Freezing one spin at a time: a lower bound for a C₁₆H₁₂ dianion with three hexagons in the Hubbard model

The neutral parent is C₁₆H₁₂, with the SMILES [CH2]c1cc([CH2])c2c(ccc3ccccc32)c1. Its 16 carbons, numbered in that order, have one π orbital each, and the 18 bonds are 1–2–3–4–5, 6–7–…–15, 2–16, 4–6, 6–15, 7–16 and 10–15. The Hamiltonian is H = −t Σ hᵢⱼ + U Σ nᵢ↑nᵢ↓, where hᵢⱼ = Σσ (c†ᵢσ cⱼσ + h.c.) hops along a bond. Here t = 1 and U = 1, so energies are in units of t.

We bound E₀, the lowest energy of this finite lattice model with 18 π electrons, from below using only 16×16 matrices.

Bounds are rounded outwards (lower ones down, upper ones up), unless marked “about”. Gaps and percentages come from the printed numbers.

The Hückel levels are ±2.476, ±2.045, ±1.595, ±1.500, ±1.218, ±1, ±0.639 and 0 (twice), so 18 free electrons close a shell below a gap of 0.639. Minimizing the one-body part and the interaction separately gives about −18.95. From above, the best determinant found gives −15.763 and a matrix-product state of bond dimension 200 gives E₀ ≤ −15.999, a correlation energy of 0.236.

Every multiplet has a state with nine electrons of each spin. Write H = H↑ + H↓, where H↑ has the up spins' one-body terms and half of the interaction. The down electrons don't move in H↑ (a Falicov–Kimball model), so its minimum is found by freezing them on nine atoms, raising those by 0.5, and filling the lowest nine levels. H↓ has the same minimum. There are 11,440 patterns, and all were bounded in interval arithmetic in 1.4 s. These are the lowest eight and the highest two. A bond is cut if just one of its ends holds a frozen electron.

frozen on | equivalent patterns | bonds cut | moving electrons there | energy ≥
{2, 4, 7, 9, 10, 11, 12, 13, 15} | 1 | 13 | 4.03 | −8.3346
{2, 4, 7, 9, 10, 11, 13, 14, 15} | 1 | 13 | 4.05 | −8.3304
{2, 4, 7, 8, 9, 10, 11, 13, 15} | 1 | 13 | 4.05 | −8.3300
{2, 4, 7, 9, 11, 12, 13, 14, 15} | 1 | 14 | 4.06 | −8.3282
{2, 4, 7, 8, 9, 11, 12, 13, 15} | 1 | 14 | 4.07 | −8.3251
{2, 4, 7, 8, 9, 11, 13, 14, 15} | 1 | 14 | 4.08 | −8.3217
{2, 4, 7, 9, 10, 12, 13, 14, 15} | 1 | 13 | 4.07 | −8.3199
{2, 4, 7, 9, 10, 11, 12, 14, 15} | 1 | 13 | 4.08 | −8.3176
{1, 2, 3, 4, 5, 6, 7, 10, 16} | 1 | 5 | 5.23 | −7.7991
{1, 2, 3, 4, 5, 6, 7, 15, 16} | 1 | 3 | 5.27 | −7.7985

With {2, 4, 7, 9, 10, 11, 12, 13, 15} frozen, the filled levels are −2.195, −1.707, −1.341, −1.216, −0.906, −0.602, −0.408, 0 and 0.040, and the next is 0.947. Before rounding, the filled levels add up to the table's first energy, so E₀ ≥ 2×(−8.3346) = −16.6692. That closes 77% of the distance from −18.95 to the upper bound and leaves 284% of the correlation energy.

Nothing yet makes the frozen and the moving electrons share one density, as the two spins do at Sᶻ = 0 in any multiplet. Adding Σ wᵢ(nᵢ↑ − nᵢ↓) to H↑ and subtracting it from H↓ leaves H unchanged, and keeps the halves mirror images. A moving electron now pays wᵢ and a frozen one −wᵢ. The table gives densities per spin and atom for the pattern above, each rounded on its own, and tuned values of w, with w₁ = 0.

atom | frozen | moving | trial state | w
1 | 0 | 0.83 | 0.74 | 0
2 | 1 | 0.42 | 0.53 | −0.13
3 | 0 | 0.73 | 0.66 | −0.05
4 | 1 | 0.42 | 0.53 | −0.13
5 | 0 | 0.81 | 0.71 | −0.01
6 | 0 | 0.64 | 0.57 | −0.1
7 | 1 | 0.42 | 0.52 | −0.13
8 | 0 | 0.62 | 0.52 | −0.11
9 | 1 | 0.40 | 0.51 | −0.11
10 | 1 | 0.51 | 0.52 | −0.12
11 | 1 | 0.45 | 0.51 | −0.12
12 | 1 | 0.51 | 0.52 | −0.11
13 | 1 | 0.44 | 0.51 | −0.12
14 | 0 | 0.62 | 0.52 | −0.11
15 | 1 | 0.44 | 0.51 | −0.12
16 | 0 | 0.72 | 0.63 | −0.06

lowest patterns now | bonds cut | filled levels' sum ≥ | Σw over the pattern | energy ≥
{1, 2, 5, 7, 9, 11, 12, 13, 15} | 13 | −8.9038 | −0.85 | −8.0538
{1, 2, 4, 5, 7, 9, 11, 13, 15} | 16 | −8.9235 | −0.87 | −8.0535
{1, 4, 5, 7, 9, 11, 13, 15, 16} | 15 | −8.8528 | −0.8 | −8.0528
{1, 3, 5, 8, 9, 11, 13, 15, 16} | 15 | −8.7523 | −0.7 | −8.0523
{1, 3, 5, 7, 9, 11, 13, 15, 16} | 16 | −8.7722 | −0.72 | −8.0522
{1, 4, 5, 7, 9, 11, 12, 13, 15} | 13 | −8.9021 | −0.85 | −8.0521

So E₀ ≥ 2×(−8.0538) = −16.1076, and the gap shrinks by 84%, to 46% of the correlation energy. For other U and electron numbers N the same steps give:

U | N | a lowest pattern at w = 0 | bonds cut | E₀ ≥ | with tuned w | E₀ ≤ (determinant)
−4 | 18 | {1, 3, 5, 6, 8, 10, 12, 14, 16} | 18 | −47.619 | −47.086 | −44.280
0.5 | 18 | {2, 4, 7, 9, 10, 11, 12, 13, 15} | 13 | −18.746 | −18.453 | −18.350
2 | 18 | {2, 4, 7, 9, 10, 11, 12, 13, 15} | 13 | −12.854 | −11.920 | −10.613
4 | 18 | {2, 4, 7, 9, 10, 11, 12, 13, 15} | 13 | −6.251 | −5.173 | −1.881
8 | 18 | {2, 4, 6, 7, 9, 10, 11, 13, 15} | 12 | 4.514 | 5.535 | 9.520
16 | 18 | {2, 4, 6, 7, 9, 10, 11, 13, 15} | 12 | 22.605 | 23.337 | 27.050
1 | 16 | {2, 3, 5, 7, 9, 11, 13, 15} | 16 | −17.652 | −17.652 | −17.185
1 | 20 | {2, 4, 6, 7, 10, 11, 12, 13, 14, 15} | 8 | −14.224 | −13.632 | −13.304